Bounds on ground-state correlations in the Hubbard model of polythienoacene

An infinite chain of C2S units is modelled by one π orbital on each of the sites A, B (carbon); C (sulfur). Each cell's bonds, with the far end's cell offset in brackets, are of three types:
  α: A–B, with t = 2.6
  β: B–A(1), with t = 2.2
  γ: A–C, C–B(1), with t = 1.7
Coordination numbers are 3 for A and B, and 2 for C.

  H = −Σ_bonds t T_ij + Σ_sites (U/2) q_i²,

with T_ij = Σ_σ (c†_iσ c_jσ + h.c.) and q_i = n_i − Z_i. Here U = 8; Z = 1 on A and B; Z = 2 on C. Energies are in eV. There are n = 4/3 electrons per site, or 4 per cell, and e is the ground-state energy per site. What can be proved about ⟨q(A0)²⟩ and ⟨T(B0,A1)⟩ and about other local means, in any ground state averaged over the translations and point symmetries of H? Sites are named by position, so B1 is site B of cell 1.

Bounds and proved ranges are rounded outwards (lower ends down, upper ends up). Percentages and ratios come from the printed numbers.

Averaging also over spin rotations changes none of the means bounded here. The state's expectation values (moments) have the given density, and obey four more kinds of constraint. Minimizing and maximizing a mean over all symmetric moments that do so is a semidefinite program, whose dual certifies the range.

Positivity: ⟨O†O⟩ ≥ 0 for every O on one bond, and for all linear combinations of the following. Operators are taken from windows: those of radius 0 to 2, counted in bonds, around the sites A0 C0 hold 2, 5 and 10 sites. The largest supplies c_i; b_i. That of radius 1 supplies S_i; {n_i, n_i²}; c_i c_i; c†_i c_j; c_i c_j; ñ_i c_j; S_i c_j; c†_i c_j c_j; S_i S_j; S_i b_j. Here a pair i, j is a bond; ñ_i = n_i − 1; b_iσ = (2n_i,−σ − 1)c_iσ; S is the spin. Adjoints and all spin components are included. Positivity is also imposed for all O on the sites A0 B0 A1, A0 B0 C0, B0 A1 C1 and A0 C0 B1. These involve 801 moments and give e ≥ −1.4264.

Energy: a ground state lies below every trial state. Uncorrelated sites, filled at random so as to minimize just the on-site terms, have energy 0. A Hartree–Fock state (local spins up to 0.29, hardly any net spin) gives e ≤ −1.1411. Matrix-product states of bond dimension 16, 40 and 100 give e ≤ −1.3486, −1.3568 and −1.3571. So the moments' energy is held below −1.3571.

Stationarity: ⟨[H, O]⟩ = 0 for every number-conserving O. A search among O of low degree gave 36 independent equations with no new moments, raising the bound to −1.4239. Of five simple examples, the three most violated without stationarity follow. We write P_ij = c†_i↑ c†_i↓ c_j↓ c_j↑ + h.c., X_ij = Σ_σ (c†_iσ c_jσ + h.c.)(n_i,−σ − ½), Y_ij = Σ_σ (c†_iσ c_jσ + h.c.)(n_i,−σ − n_j,−σ)², S_ij = ½ c†_i σ c_j + h.c. (σ being the Pauli matrices) and R_kij = c†_k↑ c†_k↓ (c_i↓ c_j↑ + c_j↓ c_i↑) + h.c.
O = Σ_σ (n_i,−σ − ½) c†_iσ c_jσ − h.c., with i = B1, j = A1, gives after merging equivalent terms
  −2.6 + 5.2⟨q(A1)²⟩ − 2.6⟨q(A1) q(B1)⟩ + 10.4⟨S(A1)·S(B1)⟩ + 5.2⟨P(A1,B1)⟩ + 4⟨Y(A1,B1)⟩ + 1.7⟨X(B1,C1)⟩ + 2.2⟨X(A1,A2)⟩ − 1.1⟨q(B1) T(A1,A2)⟩ + 4.4⟨S(B1)·S(A1,A2)⟩ + 2.2⟨R(B1,A1,A2)⟩ − 0.85⟨q(B1) T(C0,A1)⟩ + 3.4⟨S(B1)·S(C0,A1)⟩ + 1.7⟨R(B1,C0,A1)⟩ = 0.
From the best trial state's unrounded means these terms are about −2.60, 1.50, 0.39, −4.05, 0.78, 4.58, −0.05, −0.03, 0.23, −1.02, 0.46, 0.13, −0.56 and 0.24, which cancel to two decimals. Without stationarity, the moments found at the lowest and highest ⟨q(A0)²⟩ make it −2.26 and 2.05.
O = Σ_σ (n_i,−σ − ½) c†_iσ c_jσ − h.c., with i = A1, j = B0, gives after merging equivalent terms
  −2.2 + 4.4⟨q(A0)²⟩ + 2.6⟨X(A1,A0)⟩ − 2.2⟨q(B0) q(A1)⟩ + 8.8⟨S(B0)·S(A1)⟩ + 4.4⟨P(B0,A1)⟩ + 4⟨Y(B0,A1)⟩ + 1.7⟨X(B0,C1)⟩ − 1.3⟨q(A1) T(B0,B1)⟩ + 5.2⟨S(A1)·S(B0,B1)⟩ + 2.6⟨R(A1,B0,B1)⟩ − 0.85⟨q(A1) T(B0,C1)⟩ + 3.4⟨S(A1)·S(B0,C1)⟩ + 1.7⟨R(A1,B0,C1)⟩ = 0.
From the best trial state's unrounded means these terms are about −2.20, 1.27, 0.13, 0.11, −1.01, 0.24, 1.93, 0.01, 0.27, −1.21, 0.54, 0.07, −0.28 and 0.13, which cancel to two decimals. Without stationarity, the moments found at the lowest and highest ⟨q(A0)²⟩ make it −1.55 and 1.30.
O = Σ_σ (n_i,−σ − ½) c†_iσ c_jσ − h.c., with i = A1, j = C1, gives after merging equivalent terms
  −1.7 − 1.7⟨q(A1)⟩ + 3.4⟨q(A1)²⟩ − 1.7⟨q(A1) q(C1)⟩ + 6.8⟨S(A1)·S(C1)⟩ + 3.4⟨P(A1,C1)⟩ + 8⟨X(A1,C1)⟩ + 4⟨Y(A1,C1)⟩ + 1.7⟨X(A1,B2)⟩ − 1.3⟨q(A1) T(B1,C1)⟩ + 5.2⟨S(A1)·S(B1,C1)⟩ + 2.6⟨R(A1,B1,C1)⟩ − 1.1⟨q(A1) T(B0,C1)⟩ + 4.4⟨S(A1)·S(B0,C1)⟩ + 2.2⟨R(A1,B0,C1)⟩ = 0.
Without stationarity, the moments found at the lowest and highest ⟨q(A0)²⟩ make it −0.45 and 0.50.

Stability: the state is a ground state of H − μN for some chemical potential μ, so ⟨O†[H − μN, O]⟩ ≥ 0. This is imposed for linear combinations of one-site operators from the window of radius 1. Since μ is unknown, they have to conserve N. For Hermitian O it is the sum rule ⟨[O, [H, O]]⟩ ≥ 0:
  O = q(A1) gives 2.6⟨T(A1,B1)⟩ + 1.7⟨T(A1,C1)⟩ + 2.2⟨T(B0,A1)⟩ ≥ 0.

The table has the proved ranges as constraints are added, and then as some are weakened again.
constraints | ⟨q(A0)²⟩ | ⟨T(B0,A1)⟩ | seconds
single bonds and energy | 0.044 to 0.733 | 0.082 to 2.000 | 0.3
positivity and energy | 0.185 to 0.380 | 0.510 to 1.327 | 8
+ stationarity | 0.242 to 0.343 | 0.615 to 1.196 | 8
+ stability | 0.242 to 0.343 | 0.615 to 1.196 | 8
all four, with the mean-field ceiling −1.1411 | 0.184 to 0.419 | 0.268 to 1.471 | 8
no energy ceiling | 0.047 to 1.000 | −0.342 to 1.516 | 7
no energy ceiling and no stability | 0.047 to 1.000 | −1.457 to 1.516 | 6
For ⟨q(A0)²⟩, stationarity narrows the range by 48%. With no ceiling it is 9.4 times as wide. For ⟨T(B0,A1)⟩, stationarity narrows the range by 29%. With no ceiling it is 3.2 times as wide, and there stability cuts 38% of the range.

With all constraints, the proved ranges are these, beside uncertified values.
mean | bonds apart | proved range | best trial state | mean field
⟨q(C0)⟩ | 0 | −0.132 to −0.073 | −0.101 | −0.088
⟨q(A0)⟩ | 0 | 0.036 to 0.066 | 0.050 | 0.044
⟨q(A0)²⟩ | 0 | 0.242 to 0.343 | 0.288 | 0.334
⟨q(C0)²⟩ | 0 | 0.075 to 0.138 | 0.103 | 0.092
⟨T(B0,A1)⟩ | 1 | 0.615 to 1.196 | 0.733 | 0.881
⟨T(A0,B0)⟩ | 1 | 1.001 to 1.469 | 1.374 | 1.166
⟨T(A0,C0)⟩ | 1 | 0.387 to 0.526 | 0.473 | 0.439
⟨S(A0)·S(C0)⟩ | 1 | −0.044 to 0.000 | −0.023 | −0.016
⟨S(B0)·S(A1)⟩ | 1 | −0.363 to −0.025 | −0.114 | −0.156
⟨S(A0)·S(B0)⟩ | 1 | −0.449 to −0.175 | −0.389 | −0.211
⟨S(B0)·S(C0)⟩ | 2 | −0.068 to 0.017 | −0.011 | −0.005
⟨q(B0) q(A1)⟩ | 1 | −0.143 to 0.001 | −0.052 | −0.095
⟨q(A0) q(B0)⟩ | 1 | −0.187 to −0.071 | −0.149 | −0.168
⟨q(A0) q(C0)⟩ | 1 | −0.061 to −0.008 | −0.035 | −0.035
⟨q(B0) q(B1)⟩ | 2 | −0.154 to 0.117 | −0.006 | −0.002
⟨q(A0) q(B1)⟩ | 2 | −0.109 to 0.103 | −0.009 | −0.009

The sign of the spin correlation is antiferromagnetic for ⟨S(B0)·S(A1)⟩ and ⟨S(A0)·S(B0)⟩, and left open for ⟨S(A0)·S(C0)⟩ and ⟨S(B0)·S(C0)⟩. The ranges prove, for instance, ⟨q(A0)⟩ > ⟨q(C0)⟩, ⟨q(A0)²⟩ > ⟨q(C0)²⟩, ⟨T(B0,A1)⟩ > ⟨T(A0,C0)⟩ and ⟨T(A0,B0)⟩ > ⟨T(A0,C0)⟩. They exclude none of the mean-field values. The energy itself is known to 4.9% of the 1.3571 gained over the uncorrelated sites: −1.4239 ≤ e ≤ −1.3571 eV.